Two fermions and an impurity in a one-dimensional trap

Two identical fermions A of mass 1 and an atom B of mass 1 move on a continuous line, each in a harmonic trap with ħ = ω = 1. Pairs repel by gδ(x − x′), with g(AB) = 1. E is the second level of even parity of the internal motion, without the centre of mass's ½.

Bounds are rounded outwards (lower ones down, upper ones up); a tiny safety margin can shift even round values. Gaps come from the printed numbers.

In mass-scaled coordinates this is a plane oscillator, where a pair of reduced mass μ makes a δ line of strength γ = g√μ: 1√(1/2) = 0.70711 for AB. Each ordering fills a wedge of angle φ, with cos²φ = (1/2) × (1/2)/1² = 1/4 (60.00°) for AAB and cos²φ = (1/2) × (1/2)/1² = 1/4 (60.00°) for ABA. Free levels are 3, 5, 5, 7, 7, 7, 9, 9, …, and hard cores on all three pairs give 3 + 180°/60.00° in AAB, so 5 ≤ E ≤ 6.

In the free states with (3, 1) and (1, 3) quanta along and across AA, √π V = 2 × 0.70711 × [[0.3457, 0.0527], [0.0527, 0.5801]] ≈ [[0.489, 0.075], [0.075, 0.820]], with eigenvalues 0.473 and 0.836, so first order estimates 5 + 0.473/√π = 5.267.

Weinstein weakens each line by letting it act on only n Hermite modes. With G their free resolvent, each negative eigenvalue of 1/γ + G(ε) is a level lifted above ε. One mode for each line lifts this level by less than 0.01.

Rayleigh–Ritz with polynomials in each wedge's polar coordinates gives upper bounds. Gaps are relative to the shift from 5, about 0.253.
n | trial functions | lower | upper | gap | time
1 | hard cores | 5.00 | 6.00 | 395% | 20 ms
2 | hard cores | 5.07 | 6.00 | 368% | 30 ms
4 | 36 | 5.25293 | 5.25322 | 0.11% | 30 ms
8 | 78 | 5.25293299 | 5.25293316 | 6.7×10⁻⁵% | 40 ms
So 5.25293299 ≤ E ≤ 5.25293316.

The same methods enclose the other low levels of this symmetry.
level | free | bounds (lower at n = 8) | all cores hard
lowest | 3 | [3.338011, 3.338012] | 1 + 180°/60.00° ≈ 4.000 in AAB
third | 5 | [5.383022, 5.383023] | 1 + 360°/60.00° ≈ 7.000 in AAB
fourth | 7 | [7.000000, 7.000001] | 1 + 360°/60.00° ≈ 7.000 in ABA
fifth | 7 | [7.217698, 7.217699] | 5 + 180°/60.00° ≈ 8.000 in AAB
sixth | 7 | [7.378122, 7.378123] | 3 + 360°/60.00° ≈ 9.000 in AAB

Scaling all couplings:
g(AB) | lower at n = 16 | upper
0.1 | 5.0266572 | 5.0266573
0.5 | 5.1314711 | 5.1314712
2 | 5.4447135 | 5.4447136
10 | 5.8465669 | 5.8465670